A one-dimensional cluster A₃BC with contact forces

The real line holds three bosons A of mass 5, one particle B of mass 1 and one particle C of mass 3. H = Σpᵢ²/2mᵢ + Σgᵢⱼδ(xᵢ − xⱼ) over ten pairs (ħ = 1), where g(AA) = 1, g(AB) = −1, g(AC) = −3 and g(BC) = −4. Is A₃BC stable, and where is the bottom E of its spectrum?

Decimal bounds, including those on the margin of stability, are rounded outwards (lower ones down, upper ones up). Percentages come from the printed bounds.

A pair of reduced mass μ has the cusp exp(−κ|x|), with κ = −μg: κ(AA) = −1 × 5/2 = −5/2, κ(AB) = 1 × 5/6 = 5/6, κ(AC) = 3 × 15/8 = 45/8 and κ(BC) = 4 × 3/4 = 3. So AB is bound at −½ × 5/6 × 1 = −5/12, AC is bound at −½ × 45/8 × 3 = −135/16 and BC is bound at −½ × 3 × 4 = −6.

Hall–Post: the internal kinetic energy is the sum of the pairs' relative ones with weights (mᵢ + mⱼ)/19, and each weight divides that pair's energy. Dropping the AA repulsion leaves E ≥ −3 × (5/12)/(6/19) − 3 × (135/16)/(8/19) − 6/(4/19) = −35549/384 ≥ −92.5756.

Barta: E is at least the least Hψ/ψ of any positive ψ. The product ψ of the ten cusps cancels every δ, and decays in each gap at the rate a = Σκ of the pairs spanning it. With vᵢ = −∂ᵢ ln ψ/mᵢ, the ten orderings up to reflection have
ordering | a | v | Hψ/ψ = −Σ½mv² | probability
AAABC | 35/24, 95/12, 155/8, 159/8 | −7/24, −31/24, −55/24, −1/2, 53/8 | −16027/192 | 0.0067
AAACB | 35/24, 95/12, 155/8, 11/2 | −7/24, −31/24, −55/24, 37/8, 11/2 | −12427/192 | 0.0242
AABAC | 35/24, 95/12, 121/12, 159/8 | −7/24, −31/24, −13/6, −47/24, 53/8 | −47321/576 | 0.0129
AABCA | 35/24, 95/12, 121/12, 35/24 | −7/24, −31/24, −13/6, 23/8, 7/24 | −11141/576 | 0.1757
AACAB | 35/24, 95/12, 127/24, 11/2 | −7/24, −31/24, 7/8, −1/24, 11/2 | −3967/192 | 0.0888
AACBA | 35/24, 95/12, 127/24, 35/24 | −7/24, −31/24, 7/8, 23/6, 7/24 | −7541/576 | 0.3348
ABAAC | 35/24, 127/24, 121/12, 159/8 | −7/24, −23/6, −23/24, −47/24, 53/8 | −49121/576 | 0.0193
ABACA | 35/24, 127/24, 121/12, 35/24 | −7/24, −23/6, −23/24, 23/8, 7/24 | −12941/576 | 0.2628
ACAAB | 35/24, 121/12, 127/24, 11/2 | −7/24, −23/8, 23/24, −1/24, 11/2 | −5767/192 | 0.0697
BAAAC | 11/2, 127/24, 121/12, 159/8 | −11/2, 1/24, −23/24, −47/24, 53/8 | −17827/192 | 0.0051
The least value, in BAAAC, proves E ≥ −17827/192 ≥ −92.8490. The probabilities go as 1/Πa, and averaging with their unrounded values gives E ≤ −22.9212.

The v need not be a gradient. Squaring ∂ᵢ + mᵢvᵢ proves E ≥ −max Σ½mv² whenever the separation speeds of two neighbours, before and after their exchange, add up to at least −2g: −2 for AA, 2 for AB, 6 for AC and 8 for BC. The optimum rounds to this, with v reversed and negated in mirror images.
ordering | v | Σ½mv²
AAABC | 0, −0.69, −1.69, −1.17, 4.37 | 37.6603
AAACB | 0, −0.9, −1.9, 2.87, 5.33 | 37.6098
AABAC | −0.39, −1.39, −1.99, −0.51, 4.46 | 37.6782
AABCA | −0.99, −1.99, −2.99, 1.59, 2.62 | 37.7737
AACAB | −1.05, −2.05, 0.43, 1.66, 5.88 | 37.71605
AACBA | −1.24, −2.24, 0.88, 4.3, 2.08 | 37.6106
ABAAC | −1.04, −2.63, −0.03, −1.03, 4.38 | 37.59355
ABACA | −1.69, −4.04, −1.04, 1.84, 2.43 | 37.8457
ACAAB | −2.19, −1.86, 1.66, 0.66, 5.01 | 37.7077
BAAAC | −3.19, 0.4, −0.6, −1.6, 4.07 | 37.6354
In AAACB, for instance, AA has 2 × (−0.9) = −1.8, AA has 2 × (−1) = −2, AC has 4.77 + 1.23 = 6 with AACAB and CB has 2.46 + 5.54 = 8 with AAABC. Hence E ≥ −37.8457.

For an upper bound, let the rate in a gap depend freely on the two groups that it separates: a = 6.3 for A–A₂BC, 5.3 for B–A₃C, 15.8 for C–A₃B, 12.1 for A₂–ABC, 9.8 for AB–A₂C, 13.5 for AC–A₂B and 16.6 for BC–A₃.
ordering | probability, rounded to sum to 1 | v | Σ½mv² | contacts Σga
AAABC | 0.0342 | −1.26, −1.16, −0.9, 0.8, 79/15 | 51.28 | 6.3 + 12.1 − 16.6 − 63.2 = −61.4
AAACB | 0.1019 | −1.26, −1.16, −0.9, 113/30, 5.3 | 44.68 | 6.3 + 12.1 − 49.8 − 21.2 = −52.6
AABAC | 0.0420 | −1.26, −1.16, −1.4, −0.46, 79/15 | 50.45 | 6.3 − 12.1 − 13.5 − 47.4 = −66.7
AABCA | 0.1054 | −1.26, −1.16, −1.4, 2.4, 1.26 | 20.92 | 6.3 − 12.1 − 54 − 18.9 = −78.7
AACAB | 0.1727 | −1.26, −1.16, 23/30, 0.9, 5.3 | 24.28 | 6.3 − 36.3 − 29.4 − 5.3 = −64.7
AACBA | 0.1452 | −1.26, −1.16, 23/30, 3.5, 1.26 | 18.31 | 6.3 − 36.3 − 39.2 − 6.3 = −75.5
ABAAC | 0.0519 | −1.26, −3.5, −0.74, −0.46, 79/15 | 53.60 | −6.3 − 9.8 + 13.5 − 47.4 = −50
ABACA | 0.1302 | −1.26, −3.5, −0.74, 2.4, 1.26 | 24.07 | −6.3 − 9.8 − 40.5 − 18.9 = −75.5
ACAAB | 0.1548 | −1.26, −2.4, 0.74, 0.9, 5.3 | 30.05 | −18.9 − 40.5 + 9.8 − 5.3 = −54.9
BAAAC | 0.0617 | −5.3, −0.9, −0.74, −0.46, 79/15 | 59.57 | −5.3 + 9.8 + 13.5 − 47.4 = −29.4
The unrounded entries give E ≤ −31.7034, and sums of 3, 8 and 24 such functions, with identical particles told apart and then symmetrized, give −32.8735, −33.1616 and −33.3628 (4.6 s).

Against E ≤ −33.3628, relative gaps are 177% for Hall–Post, 178% for Barta and 13% for the unrounded v, whose bound is −37.6794 (40 ms). Dropping the AA repulsion lowers that to −45.970. Uncertified, the optimum's multipliers (and the trial state) give probability 0.148 (0.168) to AACAB, 0.138 (0.150) to ACAAB and 0.084 (0.122) to AACBA, the trial state's three likeliest orderings, while ⟨δ⟩ is 1.69 (2.69) for AA, 2.87 (2.94) for AB, 6.17 (5.54) for AC and 4.07 (3.99) for BC.

The same bound on the fragments gives thresholds of at least −28.1809 for A + A₂BC, at least −24.2569 for B + A₃C, at least −17.4135 for A₂ + ABC, at least −17.1931 for AB + A₂C, at least −9.4412 for AC + A₂B, −6 for BC + A₃ and at least −1.5432 for C + A₃B. So A₃BC is stable, by at least 5.1819, or about 16% of |E|.